A renormalized lower bound for the O'Brien–Fendley chain

Each site n ∈ ℤ has a spin ½, with Pauli matrices Xₙ, Yₙ, Zₙ, and

H = Σₙ [−XₙXₙ₊₁ − Zₙ − 0.5 (ZₙXₙ₊₁Xₙ₊₂ + XₙXₙ₊₁Zₙ₊₂)].

Bound the ground-state energy per site, e, by consistent marginals that a matrix-product tensor compresses.

Bounds are rounded outwards (lower ones down, upper ones up). Gaps come from the printed numbers.

Take the matrix-product state with A(↑) = [[25, 3], [3, 3]] and A(↓) = [[−12, 7], [7, 14]]. On the entries 11, 12, 22 of a symmetric M, its transfer map M → ΣAMAᵀ is [[769, −18, 58], [−9, −35, 107], [58, 214, 205]], with leading eigenvalue 774.91. Contracting with the fixed point [[0.907, 0.002], [0.002, 0.093]] (shown rounded) on both sides gives ⟨XₙXₙ₊₁⟩ = 0.65827, ⟨Zₙ⟩ = 0.60310, ⟨ZₙXₙ₊₁Xₙ₊₂⟩ = 0.38891 and ⟨XₙXₙ₊₁Zₙ₊₂⟩ = 0.38891, so e ≤ −1.6502. Bond dimension χ = 48 gives e ≤ −1.66319. The best product state found has −1.63113, which puts the correlation energy at about 0.03206. Gaps to −1.66319, in brackets below, are fractions of that.

Minimizing the energy over density matrices of a window whose left and right marginals agree gives e ≥ −1.733 on 3 sites (218%), −1.708 on 4 (140%), −1.681 on 5 (56%), −1.676 on 6 (40%), −1.6729 on 7 (30%) and −1.6707 on 8 (23%), the last in 17 s.

Beyond six sites, keep only ω = (1⊗W⊗1)ρ(1⊗W⊗1)ᵀ, of side 4χ², where W sends the inner spins to the product of their matrices: ↑↑ → [[634, 84], [84, 18]], ↑↓ → [[−279, 217], [−15, 63]], ↓↑ → [[−279, −15], [217, 63]], ↓↓ → [[193, 14], [14, 245]], and so on. If R and L multiply in one more spin's matrix on the right and on the left, the next length's ω′ ⪰ 0 has tr_right ω′ = (1⊗R)ω(1⊗R)ᵀ and tr_left ω′ = (L⊗1)ω(L⊗1)ᵀ. The state is also averaged over the rotation by π about z, which the six-site ρ must respect. The true state meets all these conditions whatever the tensor, so each entry below is a lower bound on e. A column ends when it stalls, closes the gap or grows costly.

sites | side of ρ | the tensor above | a χ = 3 tensor with energy −1.6612 | a χ = 4 tensor with energy −1.66291
8 | 256 | −1.6709 (24%), 0.3 s | −1.6707 (23%), 0.6 s | −1.6707 (23%), 3 s
12 | 4096 | −1.6680 (15%), 0.5 s | −1.6671 (12%), 2 s | −1.6666 (11%), 18 s
16 | 65536 | −1.6672 (13%), 0.7 s | −1.6662 (9.4%), 3 s | −1.6651 (6.0%), 37 s
24 | 2²⁴ | −1.6669 (12%), 1 s | −1.6658 (8.1%), 7 s | −1.66406 (2.7%), 64 s
32 | 2³² | −1.6669 (12%), 1 s | −1.66571 (7.9%), 9 s | not run

Compression leaves a gap of 0.00087 at best in this table, 8.6 times smaller than the 0.00751 of eight full sites. A random χ = 2 tensor gives −1.6687 (17%) on 12 sites. Altogether −1.66406 ≤ e ≤ −1.66319. The lower bound comes from the table's entry for 24 sites and χ = 4, and the upper from the state with χ = 48, by separate certificates that are not printed.

uncertified mean | optimum on 24 sites, χ = 4 | a trial state of large χ
XₙXₙ₊₁ | 0.6257 | 0.6255
Zₙ | 0.6258 | 0.6250
ZₙXₙ₊₁Xₙ₊₂ | 0.4126 | 0.4126
XₙXₙ₊₁Zₙ₊₂ | 0.4126 | 0.4126